Casimir inequalities for the spin-(2, ½) Heisenberg bond-alternating chain

Each cell n ∈ ℤ has spins aₙ and bₙ of lengths 2 and ½ (ħ = 1), and

H = Σₙ [2 aₙ·bₙ + 3 bₙ·aₙ₊₁].

Bound the ground-state energy per cell, e, in exact rationals by adding angular momenta.

Bounds and percentage ranges are rounded outwards (lower ends down, upper ends up), but a fraction's decimal after ≈ is rounded to the nearest. The gap and percentages come from the printed bounds.

Averaged over n, let x = ⟨aₙ·bₙ⟩ and y = ⟨bₙ·aₙ₊₁⟩, so that e = 2x + 3y. A block here is two groups of spins, with one coupling inside each and one between them. The pairs in a group of total length A add up to [A(A + 1) − Σs(s + 1)]/2, and groups of lengths A ≥ B have a scalar product in [−B(A + 1), AB]. A block's lowest level is a linear inequality on the means, and a linear program combines these.

Single bonds give x ≥ −3/2 and y ≥ −3/2, so e ≥ −3 − 9/2 = −15/2 = −7.5.

Blocks of three spins:
- b₁·(a₁ + a₂) ≥ −½×(4 + 1), so x + y ≥ −5/2 (the last optimum had −3).
Then e = 2(x + y) + y ≥ −5 − 3/2 = −13/2 = −6.5. An optimal point is x = −1, y = −3/2. Such blocks of four, five or six gain nothing in x and y alone.

All two-group blocks of up to six among seven consecutive spins (ordered a₁, b₁, a₂, …), with 12 unknowns, stay at −13/2.

From above, take products of blocks in which two groups at full length are coupled to their least total spin. The projection theorem gives the moments, and a bond between blocks has their product. Periods of 1, 2, 3 and 4 cells were searched.
- Single spins, repeated every cell: point a₁ up and b₁ down. Then x = −1 and y = −1, so e ≤ −5.
- Pairs, repeated every cell: couple a₂ with b₁ to total spin 3/2, pointing up, so that ⟨b₁·a₂⟩ = −3/2, ⟨aᶻ₂⟩ = 9/5 and ⟨bᶻ₁⟩ = −3/10. Then x = −27/50 and y = −3/2, so e ≤ −279/50 = −5.58.
- Up to five spins, repeated every two cells: couple a₂ + a₃ (spin 4) with b₁ + b₂ (spin 1) to total spin 3, pointing up, so that, for example, ⟨b₁·a₂⟩ = −5/4, ⟨aᶻ₂⟩ = 15/8 and ⟨bᶻ₁⟩ = −3/8. Then x = (−45/64 − 5/4)/2 = −125/128 and y = −5/4, so e ≤ −365/64 ≈ −5.7031.

Numerically, locally translation-invariant density matrices on 7 spins certify e ≥ −6.24408 (2 s for the best cluster tried), and a matrix-product state of bond dimension 16 certifies e ≤ −6.24337 (0.6 s). The gap between the rational bounds −13/2 and −365/64 is 0.797, about 13% of |e| ≈ 6.24337. By the numerical bounds, the rational lower bound's own error is 32 to 33% of that gap.

The matrix-product state has x = −1.1108 and y = −1.3406 (uncertified). Its excess over −13/2 is the sum of each inequality's slack times its multiplier:

inequality | slack | multiplier | product
x + y ≥ −5/2 | 0.0486 | 2 | 0.0972
y ≥ −3/2 | 0.1594 | 1 | 0.1594

These products, from the rounded means, add up to 0.2566.

With coupling J on the y bonds, e = 2x + Jy. The inequalities above give:

J | optimal x, y | e ≥
0 to 2 | −3/2, −1 | −3 − J
2 to 8 | −1, −3/2 | −2 − (3/2)J